Raising a lower bound with batches of operators: 6 electrons in 5 orbitals of the molecule C=CN(C)CN with its C2–N3 bond stretched to 2.40 Å

The molecule C₄H₁₀N₂ (SMILES C=CN(C)CN, with its heavy atoms numbered from the left), with its C2–N3 bond stretched from 1.38 to 2.40 Å. Bond lengths in Å: C1–C2 1.33. We keep 6 electrons in 5 localized RHF/6-31G orbitals, and freeze the other 42. Filled in the mean field: 1 = σ(C2–N3), 2 = sp(N3), 3 = π(C1–C2). Empty: 4 = π*(C1–C2), 5 = σ*(C2–N3).

Let a_p and b_p remove an up and a down electron from orbital p, and E_pq = a_p†a_q + b_p†b_q. Then H = Σ h_pq E_pq + ½ Σ (pq|rs) (E_pq E_rs − δ_qr E_ps) is defined by these rounded integrals, with h_pq = h_qp and (pq|rs) = (qp|rs) = (rs|pq). Any others are set to zero. That can drop small repulsion integrals. With that and the rounding, this H is only a model of the active space. Energies are in millihartree.
h11 = −2265, h22 = −2342, h33 = −1765, h44 = −1512, h55 = −2070, h12 = −105, h13 = −5, h14 = 14, h15 = 166, h23 = −17, h24 = −26, h25 = 62, h34 = 189, h35 = −2, h45 = 4
(11|11) = 474, (11|22) = 429, (11|33) = 281, (11|44) = 295, (11|55) = 472, (22|22) = 714, (22|33) = 180, (22|44) = 185, (22|55) = 420, (33|33) = 452, (33|44) = 465, (33|55) = 329, (44|44) = 499, (44|55) = 351, (55|55) = 514
(12|12) = 27, (13|13) = 8, (14|14) = 10, (15|15) = 172, (25|25) = 24, (34|34) = 142, (35|35) = 11, (45|45) = 15
(11|12) = 19, (11|15) = −42, (11|23) = 4, (11|24) = 7, (11|25) = −17, (11|34) = −68, (22|12) = 14, (22|13) = 4, (22|14) = −8, (22|15) = −166, (22|24) = 26, (22|25) = −17, (22|34) = −30, (33|12) = 8, (33|15) = 97, (33|24) = −10, (33|25) = −6, (44|12) = 9, (44|15) = 108, (44|24) = −11, (44|25) = −6, (44|34) = −3, (44|45) = −3, (55|12) = 16, (55|14) = −3, (55|23) = 3, (55|24) = 6, (55|25) = −15, (55|34) = −86
(12|25) = −24, (12|34) = −4, (12|45) = −3, (13|14) = −8, (13|35) = 9, (13|45) = −10, (14|35) = −9, (14|45) = 12, (15|24) = −13, (15|25) = 5, (15|34) = −40, (15|45) = −3, (23|34) = −5, (35|45) = −12

E₀ is the lowest energy of this finite-basis H for 6 electrons with total spin 0. ⟨H⟩ is linear in the moments γ_pq = ⟨E_pq⟩ and Γ(pq|rs) = ⟨E_pq E_rs⟩ − δ_qr γ_ps, the spin-free one- and two-electron reduced density matrices (RDMs). As H is real, we can take the state to be real, with γ_pq = γ_qp and Γ(pq|rs) = Γ(rs|pq) = Γ(qp|sr). Minimizing ⟨H⟩ over all values of the moments that meet a chosen set of necessary conditions is a semidefinite program, and gives a lower bound (the variational 2-RDM method, or bootstrap).

Our operators are the excitations E_pq, the triplet excitations M_pq = √6 b_p†a_q, the singlet pairs S_pq = b_q a_p + b_p a_q, the triplet pairs T_pq = √6 a_q a_p, the hole pairs S† and T†, and c_p = √2 a_p and c†. The square roots only clear fractions. Averaging a state over all directions of its spin leaves γ and Γ unchanged, so we always do so, for trial states too. Then γ and Γ determine the averages of our operators' products.

The N-representability conditions that we impose are:
- Sum rules, two for the number of electrons and one for the total spin: Σ γ_pp = 6, Σ_r Γ(pq|rr) = 5γ_pq and Σ_r Γ(pr|rq) = −γ_pq.
- Box bounds: 0 ≤ γ_pp ≤ 2, 0 ≤ Γ(pp|qq) ≤ 4, and any other γ is within ±1 and Γ within ±2.
- ⟨A†A⟩ ≥ 0 for each single operator A above.
- The square O†O has ⟨O†O⟩ ≥ 0 for every real combination O of the operators in a chosen basis, so that their moment matrix ⟨A†B⟩ is positive semidefinite. It has a block for each type of operator, and the constant 1 counts as type E. Complete blocks give the P (S, T), Q (S†, T†) and G (E, M) conditions.

This H is small enough to diagonalize, so we do that first. To make a trial state, we take the main kets of the exact lowest state, and optimize and round their amplitudes. This trial state, which we don't normalize, gives an upper bound. In its kets, pq creates the singlet pair a_p†b_q† + a_q†b_p†, and pp creates a_p†b_p†.
ψ = 100|11 22 33⟩ − 27|22 33 55⟩ − 21|11 22 44⟩ + 6|22 44 55⟩ − 4|13 22 45⟩ − 2|11 33 55⟩ + 2|15 22 33⟩ − |12 33 55⟩ + |15 24 33⟩
Its energy is U ≈ −7695.623, and its correlation energy, counted from its first ket, is 82. The orbitals hold 1.86, 2.00, 1.91, 0.09 and 0.14 electrons. By the gap we mean U minus the lower bound, and by a gain or loss a rise or fall of the lower bound. We also solve with complete blocks beforehand, and use that bound and E₀ to judge our progress and decide when to stop.

We start from 40 operators, and add 16 by a quick search that, after each solve, takes the candidate with the highest estimated gain per operator. That gives this basis:
Complete blocks: M, S
Block E: E15, E22, E24, E33, E34, E43, E51
Block S†: S12†, S25†, S33†, S34†, S44†
Block T†: T12†, T23†, T24†, T25†
The bound is then −7750.9.

For a large molecule, one solve for each operator is too slow, so here we add batches of up to 5. A candidate is an operator or small group that would give its block a negative eigenvalue at the minimizer, and its square is that of the lowest eigenvector. In each round we shortlist up to 80 candidates, by cheap estimates that use ψ. Choices are made before rounding, and ties or very near ties are broken arbitrarily. Gains, losses and computed bounds follow from the rounded gaps, so a very small gain or loss shows as zero. Moments, matrix entries, weights and other diagnostics are each rounded from unrounded values, so they can disagree in the last digits, or show as zero when small. Numbers are computed in floating point unless they are called proved. Proved bounds are rounded outwards, and the windows between them come from the printed numbers, as do percentages. By the minimizer we mean the optimal moments, taken near their analytic centre if they aren't unique.

If a square averages to −v at the minimizer, forcing it up to zero should raise the bound by about kv²/2, where k is its stiffness. A new operator often gains more than that, since it allows other squares too. One extra solve gives the stiffness of every square: 1/k = gᵀ(∇²Φ)⁻¹g, where g is the gradient of that average with respect to the independent moments, and Φ = −μ Σ log det is the interior-point solver's barrier, summed over the blocks and scalar inequalities, at the central path's point with μ = gap/200.

Candidates can overlap, if they push the minimizer the same way. With C_ij = g_iᵀ(∇²Φ)⁻¹g_j, the overlap of two is C_ij/√(C_ii C_jj), and a batch's joint estimate is the maximum of w·v − wᵀCw/2 over weights w ≥ 0. We fill batches in several ways: by violation per operator, by estimate per operator, by whatever adds most to the joint estimate per operator, and by estimate within each of the two most promising blocks, if that gives a full batch that is new. To offset the factors √6, we divide the violations in blocks M, T and T† by 3 before comparing them. We then solve again for each batch and keep the best. The gains of single candidates and pairs are shown only for comparison, and the pairs are mostly those with the lowest and highest overlaps.

The dual solution is a certificate: it writes ⟨H⟩ as the bound plus nonnegative terms, such as weighted squares. A term's slack is its value in ψ, so the slacks add up to the gap and show where the bound, or ψ, falls short. In a tight certificate, an operator's square can therefore have a large weight only if the operator nearly annihilates ψ. A certificate's split into squares isn't unique, so squares that we quote in different places can come from different splits.

Round 1. The gap is 55.3.
Slack in each block or other part of the certificate, leaving out any that rounds to zero: single operators 1, E 10, M 26, S 13, S† 5.
The candidates in any of the batches:
add | lowest eigenvector of the enlarged matrix | eigenvalue −v | eigenvector's square in ψ | k | kv²/2 | gain
1 | 0.5 E15 − 0.4 E22 − 0.3 E34 + 0.6 + … | −0.064 | 0.057 | 4100 | 8.4 | 8.5
E11 | 0.5 E11 + 0.5 E24 − 0.5 E33 − 0.2 E51 + … | −0.18 | 0.18 | 100 | 1.6 | 5.6
E12 | 0.6 E15 + 0.6 E12 − 0.4 E34 − 0.3 E43 + … | −0.23 | 0.12 | 92 | 2.4 | 3.9
E21 | 0.6 E21 − 0.6 E34 − 0.2 E43 + 0.2 E51 + … | −0.27 | 0.10 | 68 | 2.5 | 4.4
E44 | 0.6 E15 + 0.5 E44 − 0.4 E22 + 0.3 E51 + … | −0.31 | 0.091 | 360 | 17 | 38.8
S11†, S15†, S22†, S55† | 0.7 S11† + 0.5 S22† − 0.4 S15† + 0.3 S55† + … | −0.74 | 0.035 | 88 | 24 | 31.0
S11†, S22†, S55† | 0.7 S11† + 0.6 S22† + 0.3 S55† + 0.2 S33† + … | −0.63 | 0.059 | 69 | 14 | 18.8
S23† | 0.6 S33† − 0.5 S23† + 0.5 S34† + 0.2 S44† + … | −0.10 | 0.026 | 74 | 0.4 | 1.1
T15† | 0.7 T15† − 0.6 T12† − 0.3 T24† + 0.07 T25† + … | −0.54 | 0.005 | 21 | 3.1 | 4.7
Some pairs of them:
one | other | overlap | gain from both
1 | E44 | 0.58 | 40.8
1 | S11†, S15†, S22†, S55† | 0.16 | 36.3
E11 | E21 | −0.20 | 8.9
E12 | E21 | 0.81 | 4.8
The batches:
filled by | candidates | sum of estimates | joint estimate | gain
most violated | E44; E21; E12; T15†; E11 | 26.6 | 20 | 42.9
highest estimates | E44; 1; S11†, S22†, S55† | 39.4 | 29 | 45.4
best joint estimate | E44; S11†, S15†, S22†, S55† | 41 | 33 | 44.8
block S† only | S11†, S15†, S22†, S55†; S23† | 24.4 | 24 | 32.5
block E only | E44; 1; E21; E12; E11 | 31.9 | 20 | 44.7
We keep the constant, E44, S11†, S22† and S55†. The sum E33 + E44 counts the electrons in π(C1–C2) and π*(C1–C2) together, and that number fluctuates much less than its parts: its variance is 0.0004 in ψ, against 0.17 for E44 alone. The new certificate has E44 in the square of E44 + 0.97 E33 + 0.6 E15 − 1.66 + …, with weight 189.

Round 2. The gap is 9.91.
Terms with most slack, taking at most one from each block: the square of S45 − 0.67 S35 + 0.41 S14 − 0.09 S13 + … with weight 40 has 2.5; the square of E34 − 0.9 E15 − 0.53 E44 − 0.51 E33 + … with weight 85 has 1.5.
The candidates in any of the batches:
add | eigenvector | −v | in ψ | k | kv²/2 | gain
E11 | 0.9 E34 + 0.4 E11 + 0.2 E43 − 0.2 E33 + … | −0.055 | 0.039 | 640 | 1.0 | 1.99
E12 | 0.9 E34 − 0.4 E12 − 0.2 E15 + 0.2 E43 + … | −0.029 | 0.020 | 600 | 0.25 | 0.64
E21 | 0.7 E34 − 0.6 E21 + 0.2 E43 − 0.2 E15 + … | −0.024 | 0.0045 | 910 | 0.26 | 0.84
E42 | 0.9 E15 + 0.2 E51 + 0.2 E34 − 0.09 E42 + … | −0.016 | 0.014 | 4000 | 0.51 | 1.01
E55 | 0.9 E34 − 0.4 E55 + 0.2 E43 + 0.1 E24 + … | −0.060 | 0.045 | 570 | 1.0 | 1.99
S14† | 0.7 S25† + 0.5 S22† − 0.4 S34† + 0.3 S14† + … | −0.0092 | 0.010 | 1200 | 0.05 | 0.12
S15† | 0.7 S15† + 0.6 S33† − 0.3 S22† − 0.2 S12† + … | −0.10 | 0.005 | 150 | 0.75 | 1.37
S23† | 0.6 S11† + 0.6 S23† − 0.3 S34† + 0.2 S55† + … | −0.019 | 0.0005 | 180 | 0.03 | 0.10
S24† | 0.6 S34† − 0.5 S24† + 0.4 S12† − 0.3 S25† + … | −0.0090 | 0.00077 | 960 | 0.04 | 0.11
S45† | 0.7 S34† − 0.6 S11† − 0.3 S12† + 0.05 S45† + … | −0.0044 | 0.0084 | 3900 | 0.04 | 0.08
T15† | 0.7 T15† − 0.6 T12† − 0.3 T23† − 0.1 T24† + … | −0.075 | 0.0049 | 84 | 0.24 | 0.51
T45† | T12† + 0.2 T24† − 0.2 T23† + 0.06 T45† + … | −0.021 | 0.015 | 1300 | 0.29 | 0.40
Some pairs of them:
one | other | overlap | gain from both
E11 | E55 | 0.97 | 1.99
E42 | T45† | 0.48 | 1.10
S15† | S23† | −0.23 | 1.56
The batches:
filled by | candidates | sum of estimates | joint estimate | gain
most violated | S15†; E55; E11; E12; T15† | 3.24 | 2.4 | 3.64
highest estimates | E55; E11; S15†; E42; T45† | 3.55 | 2.8 | 4.35
best joint estimate | E55; S15†; E42; T15†; S23† | 2.53 | 3.2 | 4.47
block E only | E55; E11; E42; E21; E12 | 3.02 | 2.3 | 3.59
block S† only | S15†; S14†; S24†; S45†; S23† | 0.91 | 0.95 | 2.02
We keep E42, E55, S15†, S23† and T15†.

Round 3. The gap is 5.44.
Terms with most slack: the square of E15 − 0.93 E34 − 0.41 E22 + 0.37 + … with weight 97 has 0.8; the square of M15 − 0.96 M33 + 0.48 M44 − 0.43 M34 + … with weight 12 has 0.6.
The off-diagonal moments that lower the minimizer's energy most, relative to ψ, are Γ(15|22) = 0.067 (0.052 in ψ; coefficient −332 in ⟨H⟩, counting every term with this moment), Γ(15|34) = 0.13 (0.08 in ψ; coefficient −80 in ⟨H⟩), γ25 = −0.031 (0.000 in ψ; coefficient 124 in ⟨H⟩) and γ12 = 0.018 (0.005 in ψ; coefficient −210 in ⟨H⟩).
The candidates in any of the batches:
add | eigenvector | −v | in ψ | k | kv²/2 | gain
E13, E54 | 0.8 E54 − 0.6 E13 − 0.2 E24 − 0.09 E15 + … | −0.050 | 0.042 | 550 | 0.69 | 0.69
E21 | 0.7 E34 − 0.6 E21 − 0.2 E24 + 0.2 E43 + … | −0.010 | 0.0011 | 970 | 0.05 | 0.12
E31, E45 | 0.7 E31 − 0.6 E45 − 0.4 E24 − 0.05 E44 + … | −0.054 | 0.041 | 300 | 0.44 | 0.58
E35 | 0.9 E15 − 0.3 E24 + 0.2 E51 − 0.2 E35 + … | −0.0024 | 0.0032 | 2500 | 0.01 | 0.05
T13† | 0.8 T15† + 0.5 T12† + 0.3 T24† − 0.1 T13† + … | −0.0026 | 0.0058 | 1500 | 0.01 | 0.02
T14† | 0.7 T25† − 0.5 T24† + 0.4 T23† − 0.2 T14† + … | −0.013 | 0.010 | 670 | 0.06 | 0.09
T34† | 0.7 T34† − 0.6 T15† − 0.4 T12† + 0.1 T24† + … | −0.085 | 0.0072 | 25 | 0.09 | 0.20
T35† | 0.6 T12† + 0.6 T24† + 0.5 T15† + 0.1 T35† + … | −0.0014 | 0.0056 | 780 | <0.01 | 0.00
T45† | 0.7 T12† + 0.5 T24† + 0.4 T15† + 0.03 T45† + … | −0.0046 | 0.0056 | 1000 | 0.01 | 0.03
Some pairs of them:
one | other | overlap | gain from both
E13, E54 | E31, E45 | 0.67 | 0.76
E13, E54 | T14† | 0.08 | 0.75
E13, E54 | T34† | −0.17 | 0.87
T35† | T45† | 0.79 | 0.03
The batches:
filled by | candidates | sum of estimates | joint estimate | gain
most violated | T34†; E31, E45; E13, E54 | 1.22 | 0.89 | 1.51
highest estimates | E13, E54; E31, E45; T34† | 1.22 | 0.89 | 1.51
best joint estimate | E13, E54; T34†; E35; T14† | 0.85 | 1.0 | 0.97
block E only | E13, E54; E31, E45; E21 | 1.18 | 0.72 | 0.97
block T† only | T34†; T14†; T45†; T13†; T35† | 0.17 | 0.16 | 0.47
We keep E13, E31, E45, E54 and T34†.

Round 4. The gap is 3.93.
Terms with most slack: the square of E15 − 0.97 E34 + 0.6 E31 + 0.6 E54 + … with weight 15 has 0.9; the square of M23 − 0.77 M15 + 0.68 M44 + 0.67 M34 + … with weight 11 has 0.33.
The candidates in any of the batches:
add | eigenvector | −v | in ψ | k | kv²/2 | gain
E12 | 0.9 E34 + 0.2 E54 + 0.2 E43 − 0.2 E12 + … | −0.0034 | 0.0093 | 5700 | 0.03 | 0.10
E14 | 0.8 E34 + 0.5 E14 + 0.3 E15 + 0.2 E43 + … | −0.0054 | 0.0043 | 860 | 0.01 | 0.04
E21 | 0.7 E21 − 0.5 E34 + 0.3 E31 + 0.2 E24 + … | −0.0081 | 0.0075 | 2300 | 0.08 | 0.17
E25 | 0.6 E25 + 0.5 E24 − 0.4 E34 + 0.3 E15 + … | −0.0092 | 0.0034 | 300 | 0.01 | 0.11
E52 | 0.8 E15 + 0.4 E34 + 0.2 E51 − 0.03 E52 + … | −0.0015 | 0.0068 | 15000 | 0.02 | 0.16
S13†, S45† | 0.8 S13† + 0.3 S12† − 0.3 S11† + 0.2 S33† + … | −0.012 | 0.0048 | 480 | 0.03 | 0.13
S14† | 0.7 S23† − 0.5 S25† − 0.3 S34† − 0.2 S14† + … | −0.0037 | 0.0038 | 4300 | 0.03 | 0.08
S24† | 0.6 S24† − 0.5 S15† + 0.4 S23† + 0.2 S22† + … | −0.0053 | 0.0015 | 2100 | 0.03 | 0.07
S35† | 0.6 S25† − 0.5 S22† + 0.5 S34† + 0.05 S35† + … | −0.00015 | 0.0013 | 18000 | <0.01 | 0.00
T14† | 0.7 T25† − 0.6 T24† + 0.3 T23† − 0.2 T14† + … | −0.012 | 0.0071 | 790 | 0.06 | 0.09
T45† | 0.6 T12† − 0.5 T34† + 0.4 T15† + 0.05 T45† + … | −0.010 | 0.012 | 810 | 0.04 | 0.09
Some pairs of them:
one | other | overlap | gain from both
E14 | E21 | −0.11 | 0.19
E14 | S13†, S45† | 0.58 | 0.16
E21 | S13†, S45† | −0.16 | 0.28
E25 | E52 | 0.57 | 0.27
The batches:
filled by | candidates | sum of estimates | joint estimate | gain
most violated | E25; E21; S13†, S45†; E14 | 0.13 | 0.14 | 0.34
highest estimates | E21; T14†; T45†; E12; S24† | 0.24 | 0.16 | 0.46
best joint estimate | E21; T45†; S14†; S24†; E52 | 0.20 | 0.21 | 0.59
block E only | E21; E12; E52; E14; E25 | 0.15 | 0.13 | 0.46
block S† only | S24†; S14†; S13†, S45†; S35† | 0.09 | 0.08 | 0.28
We keep E21, E52, S14†, S24† and T45†.

With 20 operators added, the bound is −7698.96 and the gap is 3.34. We stop here, because little is left to gain in this way.

To judge what completing one block would gain, we can add up kv²/2 over the negative eigenvectors that it would have at the last minimizer:
block | lowest eigenvalue | Σ kv²/2 | gain
E | −0.0075 | 0.01 | 0.16
S† | −0.0087 | 0.04 | 0.10
T | 0.0015 | 0 | 0.00
T† | −0.0039 | 0.03 | 0.11
Completing every block, which gives all of P, Q and G, would leave a gap of 3.01. Adding the T1 and T2 conditions as well, ⟨O†O + OO†⟩ ≥ 0 for every cubic O, would leave 0.616.

The sum-of-squares certificate for the conditions that we chose, rounded to rational numbers and verified in exact arithmetic, proves E₀ ≥ −7698.97. These are some of its main squares:
weight | operator | slack
190 | E44 + 0.96 E33 + 0.6 E15 − 2.01 + … | 0.26
139 | E34 − 0.58 E15 + 0.24 E43 − 0.3 + … | 0.42
68 | E15 + 0.36 E21 + 0.27 E51 + 0.22 + … | 0.17
40 | M34 − 0.22 M43 + 0.08 M33 + 0.05 M44 + … | 0.14
34 | M15 − 0.26 M51 + 0.24 M25 − 0.19 M55 + … | 0.16
7.2 | S44 − 0.87 S34 + 0.81 S55 + 0.73 S15 + … | 0.08
The sum E33 + E44 counts the electrons in π(C1–C2) and π*(C1–C2) together, and that number fluctuates much less than its parts: its variance is 0.0004 in ψ, against 0.17 for E33 alone.
To see why E34 and E43 go together, note that E34|11 22 44⟩ = E43|11 22 33⟩. These kets have amplitudes −21 and 100 in ψ, so they cancel in E34 + 0.21 E43. Its square averages to 0.0031 in ψ, against 0.087 for E34 alone.
Note that E15|22 33 55⟩ = E51|11 22 33⟩. These kets have amplitudes −27 and 100 in ψ, so they cancel in E15 + 0.27 E51. Its square averages to 0.0055 in ψ, against 0.14 for E15 alone.

With the trial state, we have proved −7698.97 ≤ E₀ ≤ −7695.62, a window of 3.35, or 4.1% of ψ's correlation energy. Our earlier diagonalization gave E₀ ≈ −7696.17, so the lower bound is off by 2.80 and the upper by 0.55.